Ranking four arrangements of He₃H⁵⁺ at R = 2.5 bohr

Two electrons move in the continuum around fixed charges Z = 2, 2, 2 and 1. In atomic units Ĥ is the sum of h = −∇²/2 − ΣZ/r for each electron and the Coulomb energies among the electrons and among the centres. With R = 2.5, the shapes are:
(a) He(1), He(2), H and He(3) lie on a line in that order, with spacing R (C∞v)
(b) He(1), He(2), He(3) and H lie on a line in that order, with spacing R (C∞v)
(c) He(1), He(2) and He(3) form an equilateral triangle, at a distance R from H at its centre (D3h)
(d) He(1), He(2), He(3) and H form a regular tetrahedron of edge R (C3v)
How are their lowest singlets and triplets ordered?

Bounds are rounded outwards (lower ones down, upper ones up). Widths come from the printed bounds.

Each shape's own Coulomb energy, and certified bounds on its lowest one-electron levels, are:

shape | centres' energy | lower bounds on the levels of h
(a) | 2·2/2.5 + 4/2.5 + 2/5 + 4/5 + 4/7.5 ≈ 4.933 | 1σ −3.621, 2σ −3.259, 3σ −3.086
(b) | 2/2.5 + 2·4/2.5 + 2/5 + 4/5 + 2/7.5 ≈ 5.467 | 1σ −3.847, 2σ −3.588, 3σ −3.346
(c) | 3·2/2.5 + 3·4/4.33 ≈ 5.171 | 1a₁′ −3.378, 1e′ −3.336, 2a₁′ −2.704
(d) | 3·2/2.5 + 3·4/2.5 = 7.2 | 1a₁ −4.257, 1e −3.926, 2a₁ −2.909

The electrons' repulsion is positive, so filling those levels gives a lower bound, called bare. Bazley's bound restores part of the repulsion, by the Cauchy–Schwarz inequality 1/r₁₂ ≥ (Q r₁₂ Q)⁻¹ on a set Q of orbital pairs. Correlated Gaussians give the upper bound. If that lies below Bazley's bound ρ on the next level of the same symmetry (or a later one, if several are treated together), their residual, weighted by the inverse kinetic energy, gives a third lower bound (Temple and Lehmann). The lowest singlet has no node and so is totally symmetric, while for other spins the lower bounds are taken over every symmetry and Gaussians are tried in the likeliest. The leading configurations' weights are uncertified. Energies below include the centres' own, unrounded. Each enclosure's width is divided by the difference between the table's highest and lowest upper bounds, and braces group overlapping enclosures.

singlet | lowest found | bare | Bazley | best enclosure | width
(a) | ¹Σ⁺ 1σ 2σ 56% | −2.309 | −1.603 | [−1.603, −1.5812] | 2.5%
(b) | ¹Σ⁺ 1σ 2σ 47% | −2.228 | −1.623 | [−1.587801, −1.586880] | 0.11%
(c) | ¹A₁′ (1a₁′)² 71% | −1.585 | −1.310 | [−1.30461257, −1.30460345] | 0.0011%
(d) | ¹A₁ (1a₁)² 89% | −1.314 | −0.748 | [−0.7283711, −0.7282988] | 0.0084%

So {(a), (b)} < (c) < (d). Of 6 comparisons with the upper bounds, the bare bounds settle 3, Bazley's 5 and the best 5. Without the centres' energy the order is (d) < (b) < (a) < (c).

triplet | lowest found | bare | Bazley | best enclosure | width
(a) | ³Σ⁺ 1σ 3σ 99% | −1.947 | −1.576 | [−1.5695, −1.5682] | 0.13%
(b) | ³Σ⁺ 1σ 2σ 97% | −1.969 | −1.586 | [−1.555672, −1.555130] | 0.053%
(c) | ³E′ 1a₁′ 1e′ over 99% | −1.543 | −1.297 | [−1.2915539, −1.2915372] | 0.0016%
(d) | ³E 1a₁ 1e over 99% | −0.983 | −0.551 | [−0.5362921, −0.5361925] | 0.0097%

So (a) < (b) < (c) < (d), with (a) the lowest of these by at least 0.012528. Of 6 comparisons with the upper bounds, the bare bounds settle 5, Bazley's 5 and the best 6. Without the centres' energy the order is (d) < (b) < (a) < (c).